The low levels of Be₂H₄¹¹⁺ as a piece of the triangular lattice

Nuclei 1–6, of charges 1, 4, 1, 1, 4, 1, are fixed in the xy plane at (0,1), (1,0), (1,2), (2,1), (2,3) and (3,2), with x in units of 0.25 and y in units of 0.25√3. An electron in ℝ³, at distances r₁, …, r₆ from them, has H = −½Δ − 1/r₁ − 4/r₂ − 1/r₃ − 1/r₄ − 4/r₅ − 1/r₆ in atomic units. Which levels lie below −8.82, and in what order?

Bounds are rounded outwards (lower ones down, upper ones up). Gaps come from the printed bounds.

The point group C₂h makes the sites within {1,6}, {2,5} and {3,4} equivalent. Its 4 symmetry sectors are named here by a function that belongs to each, about the centroid, (s) being the invariant one. The second level of (s) is called 2(s). One s orbital on each of the 6 sites spans 3×(s) and 3×(x), and the 18 p orbitals span 6×(s), 6×(x), 3×(z) and 3×(xz).

The table gives the distances Rᵢⱼ and, from their unrounded values, the potential of the other charges Zⱼ and ⟨H⟩ (rounded up) in each nucleus's own 1s orbital.
site | to 1 | to 2 | to 3 | to 4 | to 5 | to 6 | Σ Zⱼ/Rᵢⱼ | 1s energy
1 | 0 | 0.5 | 0.5 | 0.5 | 1 | 0.866 | 17.2 | −9.56
2 | 0.5 | 0 | 0.866 | 0.5 | 1.32 | 1 | 9.18 | −16.9
3 | 0.5 | 0.866 | 0 | 0.5 | 0.5 | 0.5 | 18.6 | −9.86

By Birman–Schwinger, the levels below −(4.2)²/2 are as many as the eigenvalues above 4.2 of Σ ZᵢPᵢₙ/n, where Zᵢ is site i's charge and Pᵢₙ projects on its shell n of Sturmians (hydrogen orbitals with exponent 4.2) in the inner product of −½Δ + 8.82. Past shell N, replacing 1/n by 0 can only lower that count, and by 1/(N+1) only raise it. The larger count is finite once 12/(N+1) < 4.2, from N = 2 on. Interval arithmetic gives these numbers of levels in each sector, and of states in all:
N | (s) | (x) | (z) | others | states | time
2 | 1–6 | 1–5 | 0–1 | 0–1 | 2–13 | 10 ms
3 | 1–4 | 1–2 | 0–1 | 0 | 2–7 | 20 ms
4 | 2 | 2 | 1 | 0 | 5 | 20 ms
So exactly 5 states, not counting spin, lie below −8.82.

Moving the exponent from 4.2 until a count changes encloses each level E.
level | N=4 (70 ms) | N=8 (0.3 s) | N=12 (2.9 s) | functions | last gap/(−E)
1(s) | [−19.2, −17.2] | [−18.49, −18.21] | [−18.419, −18.324] | 1092 | 0.5%
2(s) | [−12.8, −8.9] | [−11.73, −11.23] | [−11.61, −11.44] | 1092 | 1%
1(x) | [−18.2, −14.6] | [−17.13, −16.63] | [−17.01, −16.83] | 1092 | 1%
2(x) | [−10.74, −10.04] | [−10.593, −10.553] | [−10.5856, −10.5778] | 1092 | 0.07%
1(z) | [−10.02, −9.45] | [−9.90, −9.87] | [−9.8941, −9.8889] | 858 | 0.05%
Of 8 pairs of levels in different sectors, these columns order 5, 8 and 8. N = 12 proves 1(s) < 1(x) < 2(s) < 2(x) < 1(z).

The first excitation, to 1(x), costs between 1.31 and 1.59.

With all lengths times 2, N = 12 gives 1(s) in [−12.92, −12.35], 1(x) in [−12.90, −12.32], 2(s) in [−9.06, −8.94], 2(x) in [−7.343, −7.294] and 1(z) in [−6.677, −6.660]. These enclosures don't show that any pair changes order.